Error bounds on the O–H midpoint density in trans-nitrous acid

trans-Nitrous acid, HONO, is a chain H–O–N–O′ with dihedral angle τ (0° is cis), with z pointing from O to N and H in the yz plane on the +y side. It has O–H = 0.97 Å, O–N = 1.40 Å, O′–N = 1.17 Å, ∠HON = 103°, ∠O′NO = 111° and τ = 180°. Ĥ is the Coulomb Hamiltonian of 14 electrons (10 more are frozen) in 10 orbitals: 6a′² 7a′² 8a′² 1a″² 9a′² 2a″² 10a′² of Hartree–Fock (RHF) in cc-pVDZ, and the lowest 3 of the 4 virtual combinations closest to the STO-3G space. Its rounded integrals define a finite-basis problem, not the continuum one. Energies are in mEh, with totals counted from E(RHF) = −204.658 Eh. The Fock levels are 6a′ −941 (37% on O′), 7a′ −784, 8a′ −725 (45% on O′), 1a″ −681 (40% on N), 9a′ −615 (47% on O), 2a″ −519 (67% on O), 10a′ −451 (46% on O′), 3a″ 158 (57% on N), 11a′ 431 (50% on N) and 12a′ 521 (58% on H). Percentages are uncertified weights of orbitals on atoms and, below, of vectors in excitations i → a of the RHF determinant (only the largest are listed).

ψ is the lowest of 2528 ¹A′ states (in Cs), and A is the O–H midpoint density, the density of all electrons halfway between those nuclei (in a₀⁻³). Operators are projected on these states. Enclose ⟨A⟩ in ψ from the means E, a and standard deviations σ, Δ of Ĥ, A in trial states φ: Ritz vectors in the Hartree–Fock determinant's Krylov spaces. A sharp floor under the second level may be used. Bounds are rounded outwards. Widths are taken from the printed bounds; other table entries, intermediate steps and diagnostics use unrounded values.

As an exception, ratios quoted in the text come from the printed numbers. Bounds on sin θ are rounded up, and the worst-case cos θ down.

The one-electron matrix of A has the rounded eigenvalues 0 (×9), 0.2454, and the frozen electrons add 0.2082. Filling the unrounded ones from either end with 7 pairs gives A₋ = 0.208 ≤ A ≤ A₊ = 0.7. Shell by shell, RHF gives 0.20822 (frozen electrons) + 2×0.04536 (6a′) + 2×0.07087 (7a′) + 2×0.00021 (8a′) + 2×0.05862 (9a′) + 2×0.00036 (10a′) ≈ 0.5591. The determinant's Δ² = 2×0.0660² (7a′ → 12a′) + 2×0.0600² (9a′ → 12a′) + 2×0.0528² (6a′ → 12a′) + 2×0.0246² (7a′ → 11a′) + 2×0.0224² (9a′ → 11a′) + 2×0.0197² (6a′ → 11a′) + … ≈ 0.157², and its σ² = 382² is 12% 1a″² → 3a″², 6.9% 2a″ 10a′ → 3a″ 11a′ and 6.3% 7a′ 1a″ → 3a″ 11a′. The second ¹A′ level (62% 2a″ → 3a″), rounded down, is β = 195. A verified Cholesky factorization of Ĥ − β plus a rank-one term proves that only ψ lies below it (this step needs the whole matrix, and is not timed below).

Write ψ = φ cos θ + χ sin θ, with χ ⊥ φ. Any admixture of levels above β adds to the spread of φ's energy, so (Temple, Eckart) tan θ ≤ σ/(β − E), which for Krylov 2 is 167.9/(195 + 87.6): at worst, sin θ = 0.511 and cos θ = 0.8595. If B ⪰ 0 has mean b in φ, Cauchy–Schwarz gives ⟨B⟩ ≥ ⟨ψ|B|φ⟩²/b ≥ (b cos θ − Δ sin θ)²/b for a positive bracket (Weinhold). Here a = 0.5563 and Δ = 0.1458. For B = A − 0.208 the bracket is 0.3483×0.8595 − 0.1458×0.511 = 0.2249, so ⟨A⟩ ≥ 0.208 + 0.2249²/0.3483 ≈ 0.353. For B = 0.7 − A the bracket is 0.1437×0.8595 − 0.1458×0.511 = 0.0490, so ⟨A⟩ ≤ 0.7 − 0.0490²/0.1437 ≈ 0.684.

The same steps for each trial state, with the milliseconds taken to find it, give:
φ | dimension | ms | E | σ | a | Δ | sin θ ≤ | lower | upper
RHF | 1 | <0.1 | 0.0 | 382 | 0.5591 | 0.157 | 0.891 | 0.209 | A₊
Krylov 2 | 2 | 7 | −87.6 | 168 | 0.5563 | 0.146 | 0.511 | 0.353 | 0.684
Krylov 4 | 4 | 13 | −103.6 | 60.0 | 0.5546 | 0.146 | 0.197 | 0.487 | 0.611
Krylov 6 | 6 | 19 | −105.3 | 25.3 | 0.5539 | 0.147 | 0.0841 | 0.527 | 0.579
Krylov 8 | 8 | 24 | −105.7 | 18.0 | 0.5537 | 0.147 | 0.0599 | 0.535 | 0.572
Krylov 12 | 12 | 34 | −105.9 | 4.58 | 0.5539 | 0.146 | 0.0153 | 0.5493 | 0.5584
Krylov 16 | 16 | 43 | −105.9 | 0.755 | 0.5540 | 0.146 | 0.00251 | 0.5532 | 0.5548
Krylov 24 | 24 | 61 | −105.9 | 0.0278 | 0.554013 | 0.146 | 9.25×10⁻⁵ | 0.553986 | 0.554041

The RHF value, 0.5590598, is first excluded by Krylov 12, and Krylov 24 proves that correlation in this space lowers ⟨A⟩ by 0.005018 to 0.005074 a₀⁻³. The width at Krylov 24 is 1.1% of 0.00505, the distance from RHF's 0.55906 to the uncertified true 0.55401.

Diagonalization (uncertified) gives E₀ = −105.90 and ⟨A⟩ = 0.5540131, and locates the slack. For some of the trial states, the table compares the bound on sin θ that an exact E₀ would allow with the true value, and then shows what the error χ is made of and how much it changes ⟨A⟩:
φ | E − E₀ | Eckart's √((E − E₀)/(β − E₀)) | true sin θ | χ | unsigned cosine of χ and (A − a)φ | linear term, sin 2θ ⟨χ, Aφ⟩ | ⟨A⟩ − a
Krylov 2 | 18 | 0.25 | 0.14 | 49% doubles | 0.048 | −0.0020 | −0.0022
Krylov 4 | 2.3 | 0.087 | 0.063 | 61% singles | 0.029 | −0.00053 | −0.00056
Krylov 6 | 0.58 | 0.044 | 0.037 | 69% singles | 0.0060 | 6.6×10⁻⁵ | 6.5×10⁻⁵
Krylov 8 | 0.21 | 0.027 | 0.022 | 70% singles | 0.049 | 0.00031 | 0.00031
Krylov 12 | 0.012 | 0.0064 | 0.0044 | 75% singles | 0.10 | 0.00013 | 0.00013

At Krylov 4, the bound on sin θ is 3.1 times the truth: it allows for an error only 301 above E₀, while the root-mean-square excitation is 953.

With Krylov 24's sin θ ≤ 9.25×10⁻⁵, the same quantity at some other places is bounded too:
place | range | RHF | a | Δ | lower | upper
O–N | [0.134, 0.345] | 0.3408 | 0.336897 | 0.0305 | 0.336891 | 0.336903
N–O′ | [0.375, 0.593] | 0.5913 | 0.5910767 | 0.0125 | 0.5910743 | 0.5910791

This proves the order O–N < O–H < N–O′.

Varying O–N, with new orbitals, Krylov 24 gives:
O–N | β − E | σ | sin θ ≤ | range | a | Δ | lower | upper
1.20 Å | 394 | 0.0105 | 2.66×10⁻⁵ | [0.173, 0.708] | 0.563759 | 0.156 | 0.563750 | 0.563767
1.40 Å | 301 | 0.0278 | 9.25×10⁻⁵ | [0.208, 0.7] | 0.554013 | 0.146 | 0.553986 | 0.554041
1.60 Å | 211 | 0.0554 | 0.000263 | [0.237, 0.698] | 0.54596 | 0.141 | 0.54588 | 0.54603
1.90 Å | 117 | 0.388 | 0.00332 | [0.265, 0.697] | 0.5400 | 0.135 | 0.5391 | 0.5410
2.20 Å | 65 | 1.68 | 0.0259 | [0.278, 0.697] | 0.540 | 0.131 | 0.532 | 0.547

So ⟨A⟩ falls at each step up to 1.90 Å.